Bosons with frustrated hopping on the trellis lattice at filling 1

Each site of the infinite trellis lattice (the 3.3.3.4.4 tiling, of ladders joined by zigzag bonds) holds any number of bosons, n = b†b. A site has 2 leg bonds, 1 rung bond and 2 zigzag bonds.
H = Σ_leg K_ij + Σ_rung K_ij + Σ_zigzag K_ij + Σ u_i, with K_ij = b_i†b_j + h.c. and u = 3n(n − 1).
Bound e, the lowest energy per site at mean density ⟨n⟩ = 1.

Bounds and percentage ranges are rounded outwards (lower ends down, upper ends up). Gaps and other percentages come from the printed numbers.

Anderson's bound writes H as a sum of overlapping cluster Hamiltonians h, each at least its lowest level. Single bonds need no chemical potential here. Each h conserves N = Σ n, so small N can be diagonalized (levels at or near the minimum are rounded down, to certified floors). For the tail of large N, h is bounded by a sum of one-site floors, since ±K_ij ≤ n_i + n_j.
A leg bond has h = K₁₂ + 0.2(u₁ + u₂). On |0, 2⟩, |1, 1⟩, |2, 0⟩ it is [1.2, √2, 0; √2, 0, √2; 0, √2, 1.2]. For N = 0…4 the lowest levels are 0, −1, −1.4881, −1.4, −0.734. For whole n the floor is 0.6n² − 1.6n ≥ n − 2.8 on each end, so h ≥ N − 5.6, which is at least −0.6 from N = 5 on.
A rung bond has the same h as a leg bond.
A zigzag bond has the same h as a leg bond.
So e ≥ −1.4881 + 1/2 × (−1.4881) − 1.4881 ≥ −3.721.

Trial states bound e from above. The best Gutzwiller product of one-site states that was found has probabilities P(0), P(1), … ≈ 0.197, 0.618, 0.174, 0.011, <0.001, … with |⟨b⟩| = 0.89; its phases are optimized over a 4-site cell. From its unrounded amplitudes, on-site energy 1.2548 and hopping −2.3885 give e ≤ −1.133. Products of clusters of 2 sites, holding 1/2 of the leg bonds, give −1.165. Those of 3 sites, holding 1/3 of the leg bonds and 2/3 of the zigzag bonds, give −1.186. Those of 4 sites, holding 1/2 of the leg bonds and 3/4 of the zigzag bonds, give −1.202.

In the table, a cluster's bonds first have equal weights within a class, each with its share of its ends. Then each u, n and bond gets its own weight. The chemical potential is optimized for every entry. Sectors up to the listed N (lower for a row's smaller clusters) are certified one by one. An asterisk means that the tail's floor is reached, so a higher N could do better. Gaps from the reweighted bounds to −1.202 are relative to T = 2.39, the size of the hopping energy in the cluster product.
clusters | sites | N ≤ | states in the largest sector | e ≥ (equal) | e ≥ (reweighted) | gap | seconds
bonds | 2, 2, 2 | 24 | 25 | −3.721 | −3.721 | 105% | 0.4
pairs of adjacent bonds of one class + rung bonds | 3, 3, 2 | 8 | 45 | −3.475 | −3.453 | 94% | 0.3
triangles + rung bonds | 3, 2 | 16 | 153 | −2.202 | −2.071* | 36% | 1
4-rings + zigzag bonds | 4, 2 | 10 | 286 | −3.464 | −3.445 | 94% | 0.3
two triangles on one bond + rung bonds | 4, 2 | 10 | 286 | −2.310 | −2.022 | 34% | 0.3

Once averaged over the lattice's symmetries, a state has the same ⟨n⟩, ⟨u⟩ and ⟨K⟩ throughout each class, and reweighting exploits that. The optimum of the equally weighted two triangles on one bond + rung bonds has these uncertified averages:
part | averages | its best share of the class's u or K
α: 2 sites of degree 3 | ⟨n⟩ = 0.91, ⟨u⟩ = 0.64 | 0.34
β: 2 sites of degree 2 | ⟨n⟩ = 1.09, ⟨u⟩ = 1.48 | 0.32
2 zigzag bonds α–β | ⟨K⟩ = −1.52 | 0.51
1 zigzag bond α–α | ⟨K⟩ = 1.07 | 0.49
2 leg bonds α–β | ⟨K⟩ = −1.71 | 1.00
γ: 2 sites of degree 1 | ⟨n⟩ = 1.06, ⟨u⟩ = 1.37 | 0.34
1 rung bond γ–γ | ⟨K⟩ = −2.02 | 1.00
After reweighting, ⟨u⟩ = 0.82 on sites, ⟨K⟩ = −0.36 on zigzag bonds, ⟨K⟩ = −1.59 on leg bonds and ⟨K⟩ = −1.78 on rung bonds. Leaving the weights of n, of u or of the bonds unoptimized gives −2.022, −2.047 or −2.230. With all weights free, also making equivalent sites agree on every P(n) up to n = 4 gives −2.002. Thus −2.002 ≤ e ≤ −1.202, and the Gutzwiller bound is too high by 2.8% to 37% of T.

With the hopping scaled by s, using reweighted two triangles on one bond + rung bonds:
s | e ≥ | Gutzwiller e ≤ | its largest |⟨b⟩|
1/4 | −0.215 | 0.000 | 0
1/2 | −0.708 | −0.124 | 0.67
3/4 | −1.333 | −0.569 | 0.83
5/4 | −2.748 | −1.752 | 0.92
3/2 | −3.496 | −2.403 | 0.94
2 | −5.030 | −3.761 | 0.96
As e is concave in s, the true hopping energy at s = 1 is at least (−5.03 + 1.202)/1 = −3.828 and at most (−1.202 + 0.215)/0.75 = −1.316.